A Coulomb centre in an anisotropic trap

(a) A particle in three dimensions has H = p₁² + p₂² + (1/4)p₃² − 2/r + 4x² + 4y² + 4z², with ħ = 1 and momenta p₁, p₂, p₃ along x, y, z. Enclose its lowest energy E₀.
(b) As in (a), with H = p₁² + p₂² + (4/9)p₃² − 2/r + 4x² + 4y² + 4z².
(c) As in (a), with H = p₁² + p₂² + 4p₃² − 2/r + 4x² + 4y² + 4z².

Bounds are rounded outwards (lower ones down, upper ones up). Gaps and percentages come from the rounded numbers as printed.

(a) Split the coefficient of pᵢ² as sᵢ² + tᵢ². Expanding Σ‖(sᵢ∂ᵢ + κxᵢ/r)ψ‖² ≥ 0 gives Σsᵢ²pᵢ² ≥ (κ/r)Σsᵢ(1 − xᵢ²/r²) − κ², and the last sum is at least that of the two smallest sᵢ, so κ can be set to cancel the Coulomb term. The rest of each kinetic term goes to the trap, as t²p² + w²x² ≥ tw.

All of the kinetic energy: s = (1, 1, 1/2) needs κ = 2/(1/2 + 1) = 4/3, so E₀ ≥ −16/9 > −1.78.

One share for all axes: s = (4/5, 4/5, 2/5) leaves t = (3/5, 3/5, 3/10), and needs κ = 2/(2/5 + 4/5) = 5/3, so E₀ ≥ −25/9 + 6/5 + 6/5 + 3/5 = 2/9 > 0.22.

A share for each axis: s = (4/5, 4/5, 6/13) leaves t = (3/5, 3/5, 5/26), and needs κ = 2/(6/13 + 4/5) = 65/41, so E₀ ≥ −4225/1681 + 6/5 + 6/5 + 5/13 > 0.27.

A radial state sees the averages over the axes, (3/4)(−∇² + V) with V = 16r²/3 − 8/(3r); call the bracket's lowest level ε. Take ψ = (1 + 7r/2)φ with φ = e^(−7r/2), so that ψ′/φ = −49r/4. Averaging over the normalized φ², ⟨rⁿ⁺¹⟩/⟨rⁿ⟩ = (n + 3)/7, so ⟨1/r⟩ = 7/2, ⟨r⟩ = 3/7, ⟨r²⟩ = 12/49, ⟨r³⟩ = 60/343 and ⟨r⁴⟩ = 360/2401. Then
  norm = ⟨49r²/4 + 7r + 1⟩ = 3 + 3 + 1 = 7
  kinetic = ⟨2401r²/16⟩ = 147/4
  potential = ⟨196r⁴/3 + 112r³/3 + 16r²/3 − 98r/3 − 56/3 − 8/(3r)⟩ = 480/49 + 320/49 + 64/49 − 14 − 56/3 − 28/3 = −1194/49
and ε ≤ (147/4 − 1194/49)/7 = 2427/1372 < 1.77. Hence, from the unrounded value, E₀ ≤ (3/4)ε ≤ 7281/5488 < 1.33.

So 0.27 ≤ E₀ ≤ 1.33, a gap of 26% of the kinetic energy (4.05). Numerically (uncertified) E₀ ≈ 0.879. On the same scale the lower bounds −1.78, 0.22 and 0.27 miss it by 66%, 16% and 15%, and the upper by 11%.

(b) All of the kinetic energy: s = (1, 1, 2/3) needs κ = 2/(2/3 + 1) = 6/5, so E₀ ≥ −36/25 = −1.44.

One share for all axes: s = (4/5, 4/5, 8/15) leaves t = (3/5, 3/5, 2/5), and needs κ = 2/(8/15 + 4/5) = 3/2, so E₀ ≥ −9/4 + 6/5 + 6/5 + 4/5 = 19/20 = 0.95.

A radial state sees the averages over the axes, (22/27)(−∇² + V) with V = 54r²/11 − 27/(11r); call the bracket's lowest level ε. Take ψ = (1 + 7r/2)φ with φ = e^(−7r/2), so that ψ′/φ = −49r/4. Averaging over the normalized φ², ⟨rⁿ⁺¹⟩/⟨rⁿ⟩ = (n + 3)/7, so ⟨1/r⟩ = 7/2, ⟨r⟩ = 3/7, ⟨r²⟩ = 12/49, ⟨r³⟩ = 60/343 and ⟨r⁴⟩ = 360/2401. Then
  norm = ⟨49r²/4 + 7r + 1⟩ = 3 + 3 + 1 = 7
  kinetic = ⟨2401r²/16⟩ = 147/4
  potential = ⟨1323r⁴/22 + 378r³/11 + 54r²/11 − 1323r/44 − 189/11 − 27/(11r)⟩ = 4860/539 + 3240/539 + 648/539 − 567/44 − 189/11 − 189/22 = −48357/2156
and ε ≤ (147/4 − 48357/2156)/7 = 7719/3773 < 2.05. Hence, from the unrounded value, E₀ ≤ (22/27)ε ≤ 5146/3087 < 1.67.

So 0.95 ≤ E₀ ≤ 1.67, a gap of 18% of the kinetic energy (4.06). Numerically (uncertified) E₀ ≈ 1.451. On the same scale the lower bounds −1.44 and 0.95 miss it by 71% and 12%, and the upper by 5.4%.

(c) All of the kinetic energy: s = (1, 1, 2) needs κ = 2/(1 + 1) = 1, so E₀ ≥ −1.

One share for all axes: s = (3/5, 3/5, 6/5) leaves t = (4/5, 4/5, 8/5), and needs κ = 2/(3/5 + 3/5) = 5/3, so E₀ ≥ −25/9 + 8/5 + 8/5 + 16/5 = 163/45 > 3.62.

A share for each axis: s = (4/5, 4/5, 10/13) leaves t = (3/5, 3/5, 24/13), and needs κ = 2/(10/13 + 4/5) = 65/51, so E₀ ≥ −4225/2601 + 6/5 + 6/5 + 48/13 > 4.46.

A radial state sees the averages over the axes, 2(−∇² + V) with V = 2r² − 1/r; call the bracket's lowest level ε. The state ψ = e^(−a²r²/2) has ⟨rⁿ⁺²⟩/⟨rⁿ⟩ = (n + 3)/(2a²) and ⟨r⟩ = 2/(√π·a), and kinetic energy 3a²/2. So ⟨−∇² + V⟩ = 3a²/2 + 3/a² − 2a/√π, which has a minimum near a = 1.30, and a = 4/3 gives ε ≤ 8/3 + 27/16 − 8/(3√π) = 209/48 − 8/(3√π) < 2.85. Hence, from the unrounded value, E₀ ≤ 2ε ≤ 209/24 − 16/(3√π) < 5.70.

So 4.46 ≤ E₀ ≤ 5.70, a gap of 25% of the kinetic energy (4.93). Numerically (uncertified) E₀ ≈ 4.980. On the same scale the lower bounds −1.00, 3.62 and 4.46 miss it by 121%, 28% and 11%, and the upper by 15%.